Building a superpotential for a Coulomb potential with core polarization, one function at a time

In the continuum in three dimensions, H = −½∇² + V(r) in atomic units, with V(r) = −1/r − 0.5/(r² + 4)². Bound the lowest level E with ℓ = 2 and with ℓ = 4 by factorizing H. Errors are relative to the binding energy.

Bounds are rounded outwards (lower ones down, upper ones up). Errors come from the printed numbers, unless stated otherwise; those marked "under" are worst cases, rounded up.

For ℓ = 2 and any φ(r), let A = d/dr − 3/r + φ. On reduced radial functions H = ½A†A + L, where L = V + ½(φ′ + 6φ/r − φ²), so E ≥ inf L (Barta), as A†A ≥ 0. If the solution of Au = 0 has a finite norm and energy, it gives the upper bound ⟨L⟩. Maximizing inf L is a convex problem. Of 27 candidate terms, each step adds the one that does best and can be rounded and proved in interval arithmetic, with near ties going to the shorter formula. A few of the others, picked by rank, are compared with it, using unrounded and uncertified optima. The tables give each step's bounds, L at a few radii, and the time to round and prove the lower bound. Errors are measured from the middle of the node count's interval.

1. Alone, a constant leaves an error of 3.9%. Using 1/(50 + r) instead would make it 1.3 times as large, and using e^(−0.02r) instead would make it 1.5 times as large. With φ = 0.3401, L = 0.0203/r − 0.057834005 − 0.5/(4 + r²)² ≥ −0.0579, tightest at r ≈ 1.2 and ∞. Here u = r³ exp(−0.3401r).
2. Adding 1/r removes 99% of the error. That gain would be 99.8% as large with r/√(4 + r²), 97% with e^(−0.2r) and 76% with r e^(−0.04r²). With φ = 0.3329 + 0.0187/r, L = 0.046575155/r² − 0.00752523/r − 0.055411205 − 0.5/(4 + r²)² ≥ −0.055745, tightest at r ≈ 10. Here u = r^(2.9813) exp(−0.3329r).
3. Adding e^(−0.5r) removes 90% of the error. That gain would be 98% as large with r/(25 + r²), 80% with 1/(2 + r) and 39% with 1/√r. With φ = 0.33355 + 0.01103/r + 0.009e^(−0.5r), L = 0.02751416955/r² − 0.0030290565/r − 0.05562780125 + 0.02690073e^(−0.5r)/r − 0.00525195e^(−0.5r) − 0.0000405e^(−r) − 0.5/(4 + r²)² ≥ −0.0557197, tightest at r ≈ 6.8 and 13.

A validated node count gives −0.0557169566 < E < −0.0557169565.
step | lower | error | upper | error | L(3) | L(6.5) | L(10) | L(14) | L(20) | time
1 | −0.0579 | 3.9% | −0.055703 | 0.025% | −0.0540 | −0.0549 | −0.0559 | −0.0564 | −0.0568 | 7 ms
2 | −0.055745 | 0.050% | −0.055716938 | 0.000033% | −0.055703 | −0.055700 | −0.055744 | −0.055724 | −0.055674 | 30 ms
3 | −0.0557197 | 0.0049% | −0.0557169505 | 0.000011% | −0.0557120 | −0.0557196 | −0.0557191 | −0.0557193 | −0.0557137 | 60 ms

Refitting without one term multiplies the final unrounded error by 4200 (a constant), 58 (1/r) and 10 (e^(−0.5r)). At step 2 the dual optimum (uncertified), the lowest-energy distribution that these terms can't rule out, puts probabilities 0.033 and 0.967 at r ≈ 2.61 and 9.77. Its ⟨r⟩ ≈ 9.53 and ⟨V⟩ ≈ −0.112 compare with the true 10.5 and −0.112.

For ℓ = 4, L = V + ½(φ′ + 10φ/r − φ²).

1. Alone, a constant leaves an error of 4.1%. Using 1/(100 + r) instead would make it about the same, and using e^(−0.01r) instead would make it 1.2 times as large. With φ = 0.2041, L = 0.0205/r − 0.020828405 − 0.5/(4 + r²)² ≥ −0.02083, tightest at r = ∞. Here u = r⁵ exp(−0.2041r).
2. Adding r/√(25 + r²) removes 99.6% of the error. That gain would be 99.9% as large with e^(−0.2r). With φ = 0.206 − 0.00603r/√(25 + r²), L = 0.03/r − 0.021218 − 0.033165/√(25 + r²) + 0.00124218r/√(25 + r²) − 0.00001818045r²/(25 + r²) + 0.003015r²/(25 + r²)^(3/2) − 0.5/(4 + r²)² ≥ −0.0200059, tightest at r ≈ 25. Here u = r⁵ exp(0.00603√(25 + r²) − 0.206r).
3. Adding r e^(−0.2r) removes 82% of the error. That gain would be 82% as large with r e^(−0.0004r²). With φ = 0.2065 − 0.00654r/√(25 + r²) − 0.000243r e^(−0.2r), φ′ = −0.1635/(25 + r²)^(3/2) + 0.0000486(r − 5)e^(−0.2r) and L ≥ −0.02000308, tightest at r ≈ 28.

A validated node count gives −0.0200024401 < E < −0.0200024400.
step | lower | error | upper | error | L(10) | L(19) | L(27) | L(36) | L(50) | time
1 | −0.02083 | 4.1% | −0.0199942 | 0.041% | −0.01882 | −0.01975 | −0.02007 | −0.02026 | −0.02042 | 6 ms
2 | −0.0200059 | 0.017% | −0.0200024368 | 0.000016% | −0.0199184 | −0.0200031 | −0.0200056 | −0.0200035 | −0.0200007 | 30 ms
3 | −0.02000308 | 0.0032% | −0.02000243992 | under 9×10⁻⁷% | −0.0199919 | −0.02000237 | −0.02000305 | −0.02000239 | −0.01999986 | 60 ms

At step 2 the dual optimum (uncertified), the lowest-energy distribution that these terms can't rule out, puts probabilities 0.0004 and 0.9996 at r ≈ 1.56 and 25.1. Its ⟨r⟩ ≈ 25.1 and ⟨V⟩ ≈ −0.0401 compare with the true 27.5 and −0.0400.

These factorizations alone put the excitation energy between 0.0357138 and 0.0357173.